Do 5fπ and 5gσ cross in NaLi¹³⁺?

An electron in ℝ³ has H = −½Δ − 11/r_A − 3/r_B in atomic units, with A and B fixed R apart. In ξ = (r_A+r_B)/R and η = (r_B−r_A)/R, the level 5fπ has axial angular momentum m = 1, one node in ξ and 2 nodes in η, and 5gσ has m = 0, no node in ξ and 4 nodes in η (the names are those of the united atom). Are their energies E(R) ever equal?

Bounds are rounded outwards (lower ones down, upper ones up). The column "apart by at least" and the percentage come from the printed bounds.

5fπ starts from charge 14's 5f as −98/25 − 0.2464R². 3pπ, 4dπ and 5fπ never cross, so at large R they end at −121/18 (n = 3 on A), −121/32 (n = 4 on A) and −121/50 (n = 5 on A), 5fπ with parabolic numbers n₁ = 1, n₂ = 2. There it is about −121/50 − 3/R − 45/(22R²).
5gσ starts from charge 14's 5g as −98/25 − 0.1493R². 1sσ, 2pσ, 3dσ, 4fσ and 5gσ never cross, so at large R they end at −121/2 (n = 1 on A), −121/8 (n = 2 on A), −121/18 (n = 3 on A), −9/2 (n = 1 on B) and −121/32 (n = 4 on A), 5gσ with parabolic numbers n₁ = 0, n₂ = 3. There it is about −121/32 − 3/R − 54/(11R²).
These series put 5fπ lower at small R and 5gσ lower at large R.

With E = −2p²/R², 2r_Ar_B(H−E) is the sum of X = −∂(ξ²−1)∂ + m²/(ξ²−1) + p²(ξ²−1) − 14Rξ on ξ > 1 and Y = −∂(1−η²)∂ + m²/(1−η²) + p²(1−η²) − 8Rη on |η| < 1. 5fπ pairs X's second eigenvalue α with Y's third β, and 5gσ the lowest with the fifth. As α + β grows with p and vanishes at the level, a level is above a trial energy exactly when its α + β > 0 there. On Laguerre and Legendre series, X and Y are diagonal plus a sum of squares. Dropping the squares beyond a cut gives exact floors under α and β, and zeroing the coefficients beyond it gives ceilings.
At R = 0.7 and p = 0.991, 5fπ has α ≤ −12.84 and β ≤ 12.79, so α + β ≤ −0.05; 5gσ has α ≥ −20.64 and β ≥ 20.68, so α + β ≥ 0.04. So 5fπ < −2(0.991/0.7)² < 5gσ.
At R = 1.1 and p = 1.575, 5fπ has α ≥ −13.84 and β ≥ 13.96, so α + β ≥ 0.12; 5gσ has α ≤ −21.9 and β ≤ 21.8, so α + β ≤ −0.1. So 5gσ < −2(1.575/1.1)² < 5fπ.
Hence they cross between 0.7 and 1.1. At 1.1, cuts at N Laguerre and L Legendre terms give:
N | L | 5gσ | 5fπ | apart by at least | time
3 | 6 | [−4.49, −4.01] | [−4.12, −3.96] | overlap | 10 ms
4 | 8 | [−4.1433, −4.1380] | [−4.0710, −4.0699] | 0.067 | 10 ms
5 | 10 | [−4.1397, −4.1396] | [−4.0706, −4.0705] | 0.069 | 10 ms

Bisecting [0.7, 1.1], with cuts that enclose each level to 1/30 of their difference before rounding:
R | 5fπ | 5gσ | lower | N, L (each the larger of the two levels')
0.9 | [−4.0593, −4.0592] | [−4.0567, −4.0566] | 5fπ | 5, 9
1 | [−4.069, −4.068] | [−4.095, −4.094] | 5gσ | 5, 9
0.95 | [−4.0648, −4.0646] | [−4.0748, −4.0746] | 5gσ | 5, 9
0.92 | [−4.0617, −4.0616] | [−4.0637, −4.0636] | 5gσ | 5, 9
0.91 | [−4.06046, −4.06045] | [−4.06010, −4.06009] | 5fπ | 6, 10
0.915 | [−4.06105, −4.06103] | [−4.06189, −4.06186] | 5gσ | 5, 9
0.912 | [−4.06070, −4.06069] | [−4.06081, −4.06080] | 5gσ | 6, 10
A crossing lies in [0.91, 0.912], a range of 0.22%. The product RE falls as R grows, by the virial theorem, so the energy there is between 0.912×(−4.0607)/0.91 ≥ −4.070 and 0.91×(−4.0604)/0.912 ≤ −4.051, using long cuts for 5fπ's floor at 0.912 and its ceiling at 0.91.

There, uncertified, 5fπ has kinetic energy 4.17, ⟨ξ⟩ = 2.83 and ⟨η⟩ = −0.11 in its eigenfunctions of X and Y, and 5gσ has 4.38, 3.36 and −0.09, so the slopes differ by 0.21/0.910 ≈ 0.23.

Since RE falls, on a stretch [x, y] the difference 5fπ − 5gσ is at least (y × 5fπ's floor at y − x × 5gσ's ceiling at x)/y:
on [1.96, 2.5], (1.96×4.9 − 2.5×3.7)/2.5 ≥ 0.141;
on [1.73, 1.96], (1.73×4.6 − 1.96×3.9)/1.96 ≥ 0.160;
on [1.58, 1.73], (1.58×4.5 − 1.73×3.95)/1.73 ≥ 0.159;
on [1.48, 1.58], (1.48×4.4 − 1.58×3.99)/1.58 ≥ 0.131;
on [1.401, 1.48], (1.401×4.33 − 1.48×4.02)/1.48 ≥ 0.0788;
on [1.34, 1.401], (1.34×4.28 − 1.401×4.04)/1.401 ≥ 0.0536;
on [1.292, 1.34], (1.292×4.25 − 1.34×4.05)/1.34 ≥ 0.0477;
on [1.1, 1.101], (1.1×4.139 − 1.101×4.071)/1.101 ≥ 0.0642.
With 8 more such stretches, not shown, that excludes a crossing from 1.1 to 2.5.